Size consistency of a 2-RDM bound: 3 electrons in 3 orbitals of C₆⁻ as a straight chain with spacing 1.50 Å, far from one C–C σ bond and one Si–C σ bond of the molecule CC=[SiH]S with its C1–C2 bond stretched to 2.90 Å

A. C₆⁻, as a straight chain with spacing 1.50 Å. We keep 3 electrons in 3 localized ROHF/6-31G orbitals of the doublet, and freeze the other 34. Filled in the mean field: 1 = π(C1–C2–C3). Half filled: 2 = p(C1) + p(C2) − p(C3) − p(C4) + p(C5) + p(C6). Empty: 3 = π*(C1–C2).

B. The molecule C₂H₆SSi (SMILES CC=[SiH]S, with its heavy atoms numbered from the left), with its C1–C2 bond stretched from 1.50 to 2.90 Å. Bond lengths in Å: C2–Si 1.75. We keep 4 electrons in 4 atom-centred combinations of RHF/cc-pVDZ orbitals, and freeze the other 44. They are 4 = sp(C2→Si), 5 = sp(Si→C2), 6 = sp(C1→C2), 7 = sp(C2→C1).

H = Σ h_pq E_pq + ½ Σ (pq|rs)(E_pq E_rs − δ_qr E_ps), where E_pq = a_p†a_q + b_p†b_q, and a and b annihilate up and down electrons. Our bounds are for this finite model, defined by these rounded integrals, with h_pq = h_qp, (pq|rs) = (qp|rs) = (rs|pq) and all others zero. All energies are in millihartree.
h11 = −829, h22 = −555, h33 = −436, h44 = −1770, h55 = −1193, h66 = −983, h77 = −1512, h12 = −14, h13 = 80, h23 = 21, h45 = −421, h47 = −72, h56 = −4, h57 = 25, h67 = −47
(11|11) = 373, (11|22) = 250, (11|33) = 326, (22|22) = 247, (22|33) = 234, (33|33) = 474, (44|44) = 803, (44|55) = 417, (44|66) = 200, (44|77) = 541, (55|55) = 476, (55|66) = 156, (55|77) = 309, (66|66) = 571, (66|77) = 252, (77|77) = 581
(12|12) = 70, (13|13) = 68, (23|23) = 59, (45|45) = 14, (46|46) = 1, (47|47) = 54, (56|56) = 1, (57|57) = 15, (67|67) = 8
(11|12) = 29, (11|13) = −59, (11|23) = −15, (22|12) = −14, (22|13) = −5, (22|23) = −13, (33|12) = 97, (33|13) = 15, (33|23) = 77, (44|45) = 17, (44|46) = 5, (44|47) = −17, (44|56) = −5, (44|67) = −23, (55|45) = 29, (55|46) = 4, (55|47) = −16, (55|56) = −9, (55|57) = −30, (55|67) = −2, (66|45) = 4, (66|46) = −1, (66|47) = 12, (66|56) = 2, (66|57) = 16, (66|67) = −19, (77|45) = 3, (77|47) = 19, (77|56) = −2, (77|57) = 27, (77|67) = −16
(12|13) = −9, (12|23) = 31, (13|23) = 47, (45|47) = −1, (45|57) = −4, (45|67) = 1, (46|47) = −6, (46|57) = −1, (47|56) = 3, (47|57) = 8, (47|67) = 1, (56|57) = 3, (56|67) = 1, (57|67) = −1

A and B are so far apart that they don't interact, but we treat them as one system, with one electron removed, so N = 6. Does the error of a lower bound add over the two, and how cheaply can we bound the energy E of the lowest singlet to within 0.1, using no density matrix that covers a whole molecule? The variational 2-RDM (two-electron reduced density matrix) lower bound, or bootstrap, is a semidefinite program. Its unknowns are the one- and two-body moments (expectation values), and it minimizes ⟨H⟩ under conditions that the true state meets. The moments that it finds, the minimizer, need not be those of any state. They can be taken real, and averaged over spin rotations, the changes of orbitals' signs that leave H unchanged and a common phase of A's orbitals. We start with the sum rules ⟨N⟩ = 6, ⟨E_pq N⟩ = 6⟨E_pq⟩ and ⟨S²⟩ = 0, and with ⟨O†O⟩ ≥ 0 for every O that removes two electrons (the P condition), adds two (Q) or moves one (G). At each step we try further conditions, going on to larger ones, up to a limit, if none gains much. We shortlist them by their results, and from that list keep the cheapest that meets the target, or else the cheapest that gains at least nine tenths as much as the best.

For orbital 1, say, α1 = a1†a1, β1 = b1†b1, α1′ = 1 − α1, n1 = E11, m1 = 2 − n1, q1 = n1 − 1, S1 is its spin, and z1 and d1 project on zero and double occupation. A configuration lists the number of electrons in each orbital. The upper bound comes from a trial state, here the lowest singlet eigenvector, at −5693.977. Its main configurations, with their weights rounded down, are 2001111 42.3%, 2002011 24.2%, 2000211 10.5%, 2001102 5.5%, 2001120 3.1%, 2002020 2.6%. Numbers are computed in floating point unless they are called proved. Proved bounds are rounded outwards. Unproved energies and gains can be off by 1 in their last digit, as we round them so that they add up. Working uses the printed numbers, an expectation value given without working uses the unrounded moments, and a 0 may be a small number rounded.

The best way to share the electrons is A with 2 electrons and spin 0, at −1305.3824, and B with 4 electrons and spin 0, at −4388.5942. On each alone, P, Q and G leave gaps of 0.000 and 0.964, which add up to 0.964. H has no terms that link A and B, so equally good minimizers can differ in the moments that do, and a difference or violation there may cost no energy.

Step 1. P, Q and G give −5695.460, which leaves a gap of 1.483. We show a few of the moments, rounded, in units of 10⁻⁴. We mostly pick ones that differ a lot from the trial state's, or that a test below depends on.
moment | meaning | trial state | minimizer
q7 | excess electrons in sp(C2→C1) of B | 247 | 181
m1n2 | holes in π(C1–C2–C3) of A times electrons in orbital 2 | 1212 | 1265
m1n3 | holes in π(C1–C2–C3) of A times electrons in π*(C1–C2) of A | 255 | 269
q4q7 | excess electrons in sp(C2→Si) of B times excess electrons in sp(C2→C1) of B | −226 | −308
S4·S7 | spin correlation of sp(C2→Si) of B and sp(C2→C1) of B | 57 | 132
S5·S6 | spin correlation of sp(Si→C2) of B and sp(C1→C2) of B | −11 | 63
E31² | a pair from π(C1–C2–C3) of A to π*(C1–C2) of A | −1094 | −1157
Against the trial state, the minimizer changes the terms of H that move no electrons by −2.98. Among the others, it saves most on moving a pair from π(C1–C2–C3) of A to π*(C1–C2) of A (−0.43), then a pair from sp(C2→Si) of B to sp(C2→C1) of B (−0.27), then a pair from π(C1–C2–C3) of A to orbital 2 (−0.15).

From the trial state to the minimizer, A's mean number of electrons goes 2.0000 → 2.0091, its variance 0.0000 → 0.0006 and its squared spin 0.0000 → 0.0087. A's energy changes by −2.205, and B's by +0.722.

At each step we separately build a bound on each molecule's own energy, and may reserve a numbered test for one of them, even if other kinds of test promise more. To find the other numbered tests, we scan thousands of simple inequalities at the minimizer, and pick a few that it breaks, favouring short ones with a large estimated gain.

(1) X = n2 + n3 − m1, the electrons in molecule A less 2, takes integer values, so X² ≥ X.
⟨X⟩ = ⟨n2 + n3 − m1⟩ = 769 + 151 − 830 = 90
⟨X²⟩ = ⟨m1 + n2 + n3 + 2 z1 + 2 d2 + 2 d3 − 2 m1n2 − 2 m1n3 + 2 n2n3⟩ = 830 + 769 + 151 + 2(321) + 2(243) + 2(36) − 2(1265) − 2(269) + 2(63) = 8
⟨½X(X − 1)⟩ = ½(8) − ½(90) = −41, which is impossible. The trial state gives 0.

(2) X = α2 + β2 + α3 − α1′ takes integer values, so X(X − 1) ≥ 0.
⟨½X(X − 1)⟩ = ⟨α1′ − α1′α2 − α1′β2 − α1′α3 + α2β2 + α2α3 + β2α3⟩ = 415 − 353 − 280 − 75 + 243 + 5 + 27 = −18, which is impossible. The trial state gives 0.

(3) Let F be the part of H on molecule B.
Diagonalizing it for each number of electrons and spin that can occur there, and rounding down to eighths, shows that F is at least: (0, 0) 0, (1, ½) −1997.625, (2, 0) −3338.25, (2, 1) −3090.5, (3, ½) −4015, (3, 3/2) −3633.875, (4, 0) −4388.625, (4, 1) −4326.625, (4, 2) −3676, (5, ½) −4270.875, (5, 3/2) −3868.5, (6, 0) −3775.625, (6, 1) −3551.75, (7, ½) −2738, (8, 0) −1171.
With X = n4 + n5 + n6 + n7 − 4, it follows that F ≥ L = −4389 − 374 X. This is a subsystem constraint.
As plain numbers, the minimizer has ⟨F⟩ = −4387.87 and ⟨X⟩ = −0.0091, so ⟨F − L⟩ = −4387.87 + 4389 + 374(−0.0091) ≈ −2.27, which is impossible. The trial state gives 0.41. Mixing in 2.27/2.68 ≈ 85% of the trial state would repair it, so alone it can close at most that much of the gap.

Erdahl's T1 condition is ⟨O†O + OO†⟩ ≥ 0 for any sum O of products of three annihilators. The three-body terms cancel. T2 is like T1, but for products of a creator followed by two annihilators. T2′ extends T2 by letting each of its two squares add its own single annihilators, on any of the same orbitals, to O. Braces limit O to some orbitals. Three sets in braces give the orbitals for each of O's three factors. Doublet or quartet limits O to that spin. We can ask that a few orbitals have a positive reduced density matrix, with only the electron numbers and spins that the other orbitals can complete. Its higher moments are new unknowns, shared with any other condition on those orbitals.
A condition's cost is its number of Lagrange multipliers: one for an equation or inequality, and r(r + 1)/2 for each spin block with r rows, which makes 3724 for P, Q and G. Its least eigenvalue is that of its matrix at the current minimizer, in the moments' units, with a row for each distinct product of operators. Its gain is the rise in the bound when we add it and solve again. A density matrix has a row for each allowed state. Higher moments are chosen to make the least eigenvalue as large as possible, even where kept conditions share them.
We usually include T1 or T2 on one whole molecule, drawn at random. To search for good orbitals for another condition, we estimate the gains of many choices, solve with up to three of the most promising, and list the best. Other candidates may just take the orbitals of a numbered test. In all we solve with 16 conditions, and list 9.
condition | cost | least eigenvalue | gain
(3) alone | 1 | – | 1.040
(2) alone | 1 | – | 0.172
(1) alone | 1 | – | 0.461
T2′ on {1,2} | 81 | −6.4 | 0.027
(2) for every choice of orbitals | 105 | – | 0.211
quartet T2 on {4,5,6}†{4,6,7}{5,6,7} | 171 | −20 | 0.507
T1 on {4,5,6,7} | 220 | −30 | 1.281
T2 on {4,5,6,7}†{6,7}{4,6,7} | 606 | −30 | 0.594
density matrix of {3,4,5,7} | 902 | −0.40 | 0.480
We keep T1 on {4,5,6,7}, and the gap falls to 0.202.

Step 2. The unit is now 10⁻⁵.
moment | meaning | trial state | minimizer
m1n2 | holes in π(C1–C2–C3) of A times electrons in orbital 2 | 12119 | 12174
m1n3 | holes in π(C1–C2–C3) of A times electrons in π*(C1–C2) of A | 2554 | 2601
m1q7 | holes in π(C1–C2–C3) of A times excess electrons in sp(C2→C1) of B | 205 | −71
n2q7 | electrons in orbital 2 times excess electrons in sp(C2→C1) of B | 170 | −38
E31² | a pair from π(C1–C2–C3) of A to π*(C1–C2) of A | −10942 | −11116

A's mean number of electrons goes 2.0000 → 2.0009, its variance 0.0000 → 0.0000 and its squared spin 0.0000 → 0.0004. A's energy changes by −0.2758, and B's by +0.0735.

(4) X = α2 + α3 − α1′ takes integer values, so X(X − 1) ≥ 0.
⟨½X(X − 1)⟩ = ⟨α1′ − α1′α2 − α1′α3 + α2α3⟩ = 4144 − 3444 − 726 + 11 = −15, which is impossible. The trial state gives 0.

We solve with 13 conditions, and list 8.
condition | cost | least eigenvalue | gain
(3) alone | 1 | – | 0.000
(4) alone | 1 | – | 0.024
T1 on {1,2,3,5} | 220 | −29 | 0.086
T2 on {1,2,3} | 423 | −13 | 0.014
quartet T2 on {1,2,3}†{1,3,4,5}{2,3,4,5} | 465 | −11 | 0.007
T2′ on {1,2,3} | 606 | −23 | 0.078
T2 on {5,6,7}†{6,7}{4,5,6,7} | 786 | −52 | 0.064
density matrix of {3,5,6,7} | 902 | −2.8 | 0.150
The last addition has cut the gain of (3) from 1.040 to 0.000. We keep the density matrix of {3,5,6,7}, and the gap falls to 0.052.

In place of our additions, the density matrices of {1,2,3} and {4,5,6,7} would treat each molecule exactly, cost 1007 and leave 0.000. Since H conserves A's number of electrons, we could also fix it with further sum rules, and take the least of the bounds for all possible numbers. For those nearest the trial state's, P, Q and G alone then give −5116.993 for 1, −5694.945 for 2 and −5440.892 for 3.

Our two additions cost 1122, and meet the target. Leaving out each addition in turn would lose 0.586 and 0.150. For comparison, P, Q and G would leave 0.116 with all of T1 at a cost of 6958, or 0.000 with all of T2′ at a cost of 74781.

For the conditions that we kept, the Lagrange multipliers write H as a constant plus terms with nonnegative expectation values (a sum-of-squares certificate, too long to print). Rounding them and the trial state, checking in exact arithmetic and rounding the result outwards proves −5694.029 ≤ E ≤ −5693.976.
Evaluating the certificate in the trial state shows where the remaining gap is, rounded so as to add up: 0.005 in P, 0.019 in Q, 0.026 in G, 0.001 in T1 on {4,5,6,7} and 0.001 in the density matrix of {3,5,6,7}.